Vibrational levels v = 0 to 5 of ⁹Be⁷²Ge

The ³Σ⁻ state of ⁹Be⁷²Ge, not rotating and with electron spin ignored, is modelled in cm⁻¹ on the whole line by

H = −5.389 d²/dx² + V, V = 11650y² + 900y³ − 1400y⁴ − 1100y⁵ + 600y⁶, y = 1 − e⁻ˣ < 1.

Here x = 1.6(r − 2.19) for a bond length r in Å, and the reduced mass 8.0087 u gives the kinetic coefficient K = 5.389. V was fitted to CCSD(T)/def2-TZVPP energies from 1.86 to 2.75 Å (rms error 5 cm⁻¹ about its unrounded minimum) and made to keep a single well outside that range; the rounded numbers define H.

Enclose the eigenvalues E₀ < … < E₅. Could a single Morse curve have these 6 levels? All claims are about this model, not about experiment.

Bounds, including derived ones and any figure marked "at least", are rounded outwards (lower ones down, upper ones up). Unless stated otherwise, widths and differences come from the printed numbers.

A lower bound on E₅ from a trial function needs one on E₆ first. The Morse curve M = 10650y² lies under V, since V − M ≈ 1000y² + 900y³ − 1400y⁴ − 1100y⁵ + 600y⁶ is never negative for y ≤ 1 (Sturm's theorem). Its levels, 479.1361(v + ½) − 5.389(v + ½)², are lower bounds by the min–max principle: E₀ ≥ 238.2, E₁ ≥ 706.5, E₂ ≥ 1164.1, E₃ ≥ 1610.9, E₄ ≥ 2046.9, E₅ ≥ 2472.2 and E₆ ≥ 2886.6.

As trial functions take φ_v = exp(−(45.7 − v)x − 46e⁻ˣ) L_v^(91.4 − 2v)(92e⁻ˣ), with L a Laguerre polynomial. They are the eigenfunctions of a Morse curve close to 11403(y + 0.00435)², and their mean energies ε and variances σ² are rational. Kato's inequalities, ε − σ²/(β − ε) ≤ E_v ≤ ε + σ²/(ε − α) for E_(v−1) ≤ α < ε < β ≤ E_(v+1), pass each level's best bound so far to its neighbour. Going down, the first step is 2580.441 − 231.5/(2886.6 − 2580.441) for E₅. Going up from E₀ ≤ 248.95, the first step is 738.403 + 118.4/489.453 for E₁.

v | ε | σ² | lower | upper
0 | 248.950 | 66.05 | 248.81 | 248.95
1 | 738.403 | 118.4 | 738.15 | 738.65
2 | 1216.332 | 109.2 | 1216.09 | 1216.57
3 | 1682.681 | 106.0 | 1682.44 | 1682.91
4 | 2137.399 | 142.6 | 2137.07 | 2137.72
5 | 2580.441 | 231.5 | 2579.68 | 2580.97

Lehmann's method uses all functions at once: if (H − λ)(H − 2886.6) is negative on a j-dimensional space, at least j levels lie between λ and 2886.6, and as at most 6 lie below that, E_(6−j) > λ. Take exp(−(40.7 + k)x − 46e⁻ˣ) for k = 0, …, N − 1, which span φ₀ to φ₅ at N = 6. With Ritz values from above, the widths, in parts per million of the fundamental (489.6 cm⁻¹), are as follows. The first row is the table above, and the others are taken before rounding. Only the first row's time includes optimizing the exponents.

functions | E₀ | E₁ | E₂ | E₃ | E₄ | E₅ | time
one each | 290 | 1000 | 980 | 960 | 1300 | 2600 | 600 ms
N = 6 | 0.12 | 4.3 | 38 | 110 | 310 | 1300 | 7 ms
N = 10 | <0.001 | <0.001 | <0.001 | 0.0019 | 0.29 | 53 | 10 ms
N = 14 | <0.001 | <0.001 | <0.001 | <0.001 | <0.001 | 0.0096 | 10 ms

Combining the same 6 functions divides the width by 2400 for E₀, and by 2.0 for E₅. For v = 2, ε is provably below E_v (by 0.027), so the mean alone would have been a false upper bound. The best of these enclosures for ⁹Be⁷²Ge, rounded outwards, are:

v | E_v | E_v − 2E_(v−1) + E_(v−2)
0 | [248.83357, 248.83358] | –
1 | [738.40318, 738.40319] | –
2 | [1216.35880, 1216.35881] | [−11.61401, −11.61397]
3 | [1682.67946, 1682.67947] | [−11.63498, −11.63494]
4 | [2137.33952, 2137.33953] | [−11.66062, −11.66058]
5 | [2580.30948, 2580.30949] | [−11.69012, −11.69008]

A Morse spectrum has equal second differences, so these levels are not one. Extrapolating it from the lowest three gives 10E₂ − 15E₁ + 6E₀ for v = 5. That lies in [2580.54157, 2580.54188], and is too high by at least 0.23 cm⁻¹.

Gaps and ratios use the printed bounds unless stated. Intermediate decimals and uncertified values are each rounded from full precision.